Density-matrix bounds for CNNO as the N1–O bond stretches, (6e, 6o)

The model geometry is planar Cs, with these bond lengths in Å: N1–O 1.17; N1–N2 1.42; C–N2 1.19. Angles: O–N1–N2 114°, C–N2–N1 157°. Dihedral: O–N1–N2–C 180°. From there N1–O is set to r = 1, 1.17, 1.4, 1.7, 2, 2.3 and 2.9 Å, the pieces moving rigidly. At each point H is the Coulomb Hamiltonian of 6 electrons in the 6 natural orbitals of a ¹A′ CASSCF/STO-3G solution, with 11 inner orbitals (10 a′, 1 a″) kept full. This finite model is defined by its integrals in double precision, and its lower bounds say nothing about the continuum.

Orbitals at 1.17 Å (Cs labels; main atomic weights):
1 (a′): σ(N1–O, N1–N2); N1 2p 48%, N2 2p 24%
2 (a′): σ(N1–O, N1–N2); N1 2p 40%, O 2p 39%
3 (a″): π(N1–O); O 2p 53%, N1 2p 46%
4 (a″): π*(N1–O); N1 2p 51%, O 2p 47%
5 (a′): σ*(N1–O, N1–N2); N1 2p 29%, O 2p 23%, N1 2s 23%
6 (a′): σ*(N1–O, N1–N2); N1 2p 54%, O 2p 15%, N2 2p 14%

E(r) is H's lowest singlet eigenvalue, in millihartree (mEh) from −218.555 hartree. The correlation energy will mean its depth below the restricted Hartree–Fock solution of H that is reached from Φ, the closed-shell determinant of these orbitals with most weight in that state. How do the lower bounds hold up along this path, and do MP2 or coupled cluster fall below them?

Energy bounds are rounded outwards (lower ones down, upper ones up), and MP2, CCSD and CCSD(T) energies towards E. The bounds' gaps, and the percentages that follow, come from the printed numbers.

⟨H⟩ is linear in the one- and two-electron density matrices (the moments), so its minimum under conditions that every state obeys is a lower bound, here certified in interval arithmetic. The minimizing moments are called the optimum. With annihilators a, occupations n = a†a and their total N, ⟨B†B⟩ ≥ 0 for any linear combination B of monomials aa (D), a†a† (Q) or a†a (G). For aaa (T1) or a†aa (T2), the three-electron terms cancel in ⟨B†B + BB†⟩ ≥ 0. The moments are spin-invariant, and obey the sum rules ⟨X(N − 6)⟩ = ⟨XS_z⟩ = 0 for X = 1 or a†a.

Full CI gives the trial state Ψ (¹A′), which is numerically exact, so the gaps below are the lower bounds' own slack.
r | natural occupations | weight of Φ | correlation energy | E ≤
1 Å | 1.99 1.97 1.95 0.05 0.03 0.01 | 0.95 | 78.5 | 78.991
1.17 Å | 1.98 1.98 1.89 0.11 0.03 0.02 | 0.92 | 114 | −115.050
1.4 Å | 1.97 1.94 1.76 0.24 0.06 0.02 | 0.85 | 177 | −141.042
1.7 Å | 1.97 1.81 1.47 0.53 0.19 0.03 | 0.66 | 262 | −86.739
2 Å | 1.97 1.52 1.18 0.82 0.48 0.03 | 0.43 | 269 | −53.400
2.3 Å | 1.97 1.27 1.06 0.94 0.73 0.03 | 0.29 | 272 | −45.492
2.9 Å | 1.97 1.06 1.01 0.99 0.94 0.03 | 0.20 | 273 | −42.676

Lower bounds, with each gap as a share of the correlation energy:
r | DQ | DQG | DQG+T1 | DQG+T1+T2
1 Å | −96.3 (223%) | 76.15 (3.6%) | 78.233 (0.97%) | 78.965 (0.033%)
1.17 Å | −403 (253%) | −120.91 (5.1%) | −116.891 (1.6%) | −115.259 (0.18%)
1.4 Å | −630 (276%) | −151.49 (5.9%) | −144.74 (2.1%) | −141.808 (0.43%)
1.7 Å | −847 (290%) | −99.30 (4.8%) | −90.40 (1.4%) | −88.072 (0.51%)
2 Å | −998 (351%) | −63.35 (3.7%) | −54.852 (0.54%) | −53.958 (0.21%)
2.3 Å | −1097 (387%) | −51.27 (2.1%) | −45.873 (0.14%) | −45.618 (0.046%)
2.9 Å | −1217 (430%) | −44.543 (0.68%) | −42.708 (0.012%) | −42.682 (0.0022%)
mean seconds | 0.06 | 0.1 | 0.2 | 0.9

Next is the DQG optimum, uncertified. An eigenvalue is the least value of a condition's mean square over B with coefficients of norm 1 (– if above −10⁻⁵).
r | DQG gap | largest difference from Ψ's occupations | T1 eigenvalue | T2 eigenvalue | gap closed by T1
1 Å | 2.841 | 0.0031 | −0.0028 | −0.0051 | 73%
1.17 Å | 5.86 | 0.0079 | −0.0040 | −0.0060 | 69%
1.4 Å | 10.448 | 0.012 | −0.0089 | −0.017 | 65%
1.7 Å | 12.561 | 0.077 | −0.024 | −0.042 | 71%
2 Å | 9.95 | 0.028 | −0.047 | −0.076 | 85%
2.3 Å | 5.778 | 0.055 | −0.065 | −0.11 | 93%
2.9 Å | 1.867 | 0.031 | −0.053 | −0.089 | 98%

At 1.17 Å, Ψ has the leading weights |222000⟩ 0.925, |220200⟩ 0.045, |211101⟩ 0.0052 (digits are occupations of that point's natural orbitals, in order). The DQG optimum violates T1, for example on orbitals 1, 2 [σ(N1–O, N1–N2)] and 5, 6 [σ*(N1–O, N1–N2)]. Take B₁ = a₆↑a₁↓a₁↑ and B₂ = a₅↑a₂↑a₁↓ (braces are anticommutators).
rounded mean of | Ψ | DQG
{B₁†, B₁} = n₁↑n₁↓n₆↑ + (1−n₁↑)(1−n₁↓)(1−n₆↑) = 1 − n₁↑ − n₁↓ − n₆↑ + n₁↑n₁↓ + n₁↑n₆↑ + n₁↓n₆↑ | 0.0093 | 0.0134
{B₂†, B₂} = n₁↓n₂↑n₅↑ + (1−n₁↓)(1−n₂↑)(1−n₅↑) | 0.0051 | 0.0025
{B₁†, B₂} = −[n₁↓ + (1−n₁↓)]a†₁↑a†₆↑a₅↑a₂↑ = −a†₁↑a†₆↑a₅↑a₂↑ | −0.0065 | −0.0072
In the last column the cross term's size exceeds the Cauchy–Schwarz limit √(0.0134×0.0025) = 0.0058. For B = B₁ + 2B₂, ⟨B†B + BB†⟩ = 0.0134 + 4×0.0025 − 4×0.0072 = −0.0054, against 0.0037 in Ψ. Alone, this 2×2 block gives E ≥ −120.81, closing 1.7% of the gap.

That optimum also violates T2, for example on orbitals 3 [π(N1–O)], 4 [π*(N1–O)] and 5 [σ*(N1–O, N1–N2)]. Take B₁ = a†₅↓a₄↑a₃↓ and B₂ = a†₅↑a₄↑a₃↑.
rounded mean of | Ψ | DQG
{B₁†, B₁} = n₃↓n₄↑(1−n₅↓) + (1−n₃↓)(1−n₄↑)n₅↓ = n₅↓ + n₃↓n₄↑ − n₃↓n₅↓ − n₄↑n₅↓ | 0.0052 | 0.0026
{B₂†, B₂} = n₃↑n₄↑(1−n₅↑) + (1−n₃↑)(1−n₄↑)n₅↑ | 0.0016 | 0.0003
{B₁†, B₂} = −[n₄↑ + (1−n₄↑)]a†₃↓a†₅↑a₅↓a₃↑ = −a†₃↓a†₅↑a₅↓a₃↑ | −0.0012 | −0.0021
In the last column the cross term's size exceeds the Cauchy–Schwarz limit √(0.0026×0.0003) = 0.0009. For B = B₁ + B₂, ⟨B†B + BB†⟩ = 0.0026 + 0.0003 − 2×0.0021 = −0.0013, against 0.0044 in Ψ. Alone, this 2×2 block gains next to nothing.

At 1.7 Å, where the DQG gap is largest in mEh, Ψ has the leading weights |222000⟩ 0.664, |220200⟩ 0.206, |211110⟩ 0.046. The DQG optimum violates T1, for example on orbitals 2 [σ(N1–O)], 3 [π(N1–O)], 4 [π*(N1–O)] and 5 [σ*(N1–O)]. Take B₁ = a₅↓a₅↑a₂↑ and B₂ = a₅↑a₄↑a₃↓.
rounded mean of | Ψ | DQG
{B₁†, B₁} = n₂↑n₅↑n₅↓ + (1−n₂↑)(1−n₅↑)(1−n₅↓) = 1 − n₂↑ − n₅↑ − n₅↓ + n₂↑n₅↑ + n₂↑n₅↓ + n₅↑n₅↓ | 0.001 | 0.001
{B₂†, B₂} = n₃↓n₄↑n₅↑ + (1−n₃↓)(1−n₄↑)(1−n₅↑) | 0.000 | −0.003
{B₁†, B₂} = −[n₅↑ + (1−n₅↑)]a†₂↑a†₅↓a₄↑a₃↓ = −a†₂↑a†₅↓a₄↑a₃↓ | 0.000 | 0.011
The last column's −0.003 for B₂ is already impossible, and the cross term makes it worse. For B = B₁ − B₂, ⟨B†B + BB†⟩ = 0.001 − 0.003 − 2×0.011 = −0.024, against 0.001 in Ψ. Alone, this 2×2 block gives E ≥ −98.29, closing 8.0% of the gap.

That optimum also violates T2, for example on orbitals 2 [σ(N1–O)], 3 [π(N1–O)], 4 [π*(N1–O)] and 5 [σ*(N1–O)]. Take B₁ = a†₅↓a₄↑a₃↑ and B₂ = a†₃↓a₃↑a₂↑.
rounded mean of | Ψ | DQG
{B₁†, B₁} = n₃↑n₄↑(1−n₅↓) + (1−n₃↑)(1−n₄↑)n₅↓ = n₅↓ + n₃↑n₄↑ − n₃↑n₅↓ − n₄↑n₅↓ | 0.002 | 0.001
{B₂†, B₂} = n₂↑n₃↑(1−n₃↓) + (1−n₂↑)(1−n₃↑)n₃↓ | 0.001 | −0.003
{B₁†, B₂} = −[n₃↑ + (1−n₃↑)]a†₃↓a†₄↑a₅↓a₂↑ = −a†₃↓a†₄↑a₅↓a₂↑ | 0.000 | 0.011
The last column's −0.003 for B₂ is already impossible, and the cross term makes it worse. For B = B₁ − B₂, ⟨B†B + BB†⟩ = 0.001 − 0.003 − 2×0.011 = −0.024, against 0.003 in Ψ. Alone, this 2×2 block gives E ≥ −98.32, closing 7.8% of the gap.

At 2.9 Å, Ψ has the leading weights |211110⟩ 0.244, |222000⟩ 0.202, |220200⟩ 0.198. The DQG optimum violates T2, for example on orbitals 2 [σ(N1–O)], 3 [π(N1–O)], 4 [π*(N1–O)] and 5 [σ*(N1–O)]. Take B₁ = a†₅↓a₃↑a₂↑ and B₂ = a†₃↓a₄↑a₃↑.
rounded mean of | Ψ | DQG
{B₁†, B₁} = n₂↑n₃↑(1−n₅↓) + (1−n₂↑)(1−n₃↑)n₅↓ = n₅↓ + n₂↑n₃↑ − n₂↑n₅↓ − n₃↑n₅↓ | 0.377 | 0.490
{B₂†, B₂} = n₃↑(1−n₃↓)n₄↑ + (1−n₃↑)n₃↓(1−n₄↑) | 0.166 | 0.029
{B₁†, B₂} = [n₃↑ + (1−n₃↑)]a†₂↑a†₃↓a₅↓a₄↑ = a†₂↑a†₃↓a₅↓a₄↑ | 0.249 | 0.186
In the last column the cross term's size exceeds the Cauchy–Schwarz limit √(0.490×0.029) = 0.119. For B = B₁ − 2B₂, ⟨B†B + BB†⟩ = 0.490 + 4×0.029 − 4×0.186 = −0.138, against 0.045 in Ψ. Alone, this 2×2 block, the better of two tried, gives E ≥ −44.470, closing 3.9% of the gap.

MP2, CCSD (iterated from the CISD amplitudes) and CCSD(T) are floating-point values for the same H, on the restricted Hartree–Fock solution that Φ relaxes to. A value below a lower bound is marked with the first rung that shows it. A – means that the method was not run, the reference being too poor, or did not converge. Unmarked values lie above E.
r | HOMO–LUMO gap (hartree) | MP2 | CCSD | CCSD(T)
1 Å | 0.80 | 98.3 | 79.20 | 79.109
1.17 Å | 0.75 | −91.9 | −114.32 | −114.42
1.4 Å | 0.55 | −116.4 | −137.9 | −138.1
1.7 Å | 0.43 | 85.5 | −66.6 | −154.1 < DQG
2 Å | 0.46 | 194.9 | – | –
2.3 Å | 0.50 | 209.7 | – | –
2.9 Å | 0.53 | 214.9 | – | –
CCSD(T) is below this H's exact energy at 1.7 Å, by at least −88.072 − (−154.1) = 66.028 mEh (25% of the correlation energy).

One point's lower bound and another's upper bound enclose E(2.9 Å) − E(1.4 Å), which the trial energies put at 98.366.
conditions | at least | at most | width over that
DQG | −44.543 − (−141.042) = 96.499 | −42.676 − (−151.49) = 108.814 | 13%
DQG+T1 | −42.708 − (−141.042) = 98.334 | −42.676 − (−144.74) = 102.064 | 3.8%
DQG+T1+T2 | −42.682 − (−141.042) = 98.36 | −42.676 − (−141.808) = 99.132 | 0.78%
DQG proves that 1.4 Å is the lowest of these points in this orbital space, whereas DQ cannot rule out 1.17 Å, 1.7 Å, 2 Å, 2.3 Å or 2.9 Å. That order need not hold for the real molecule.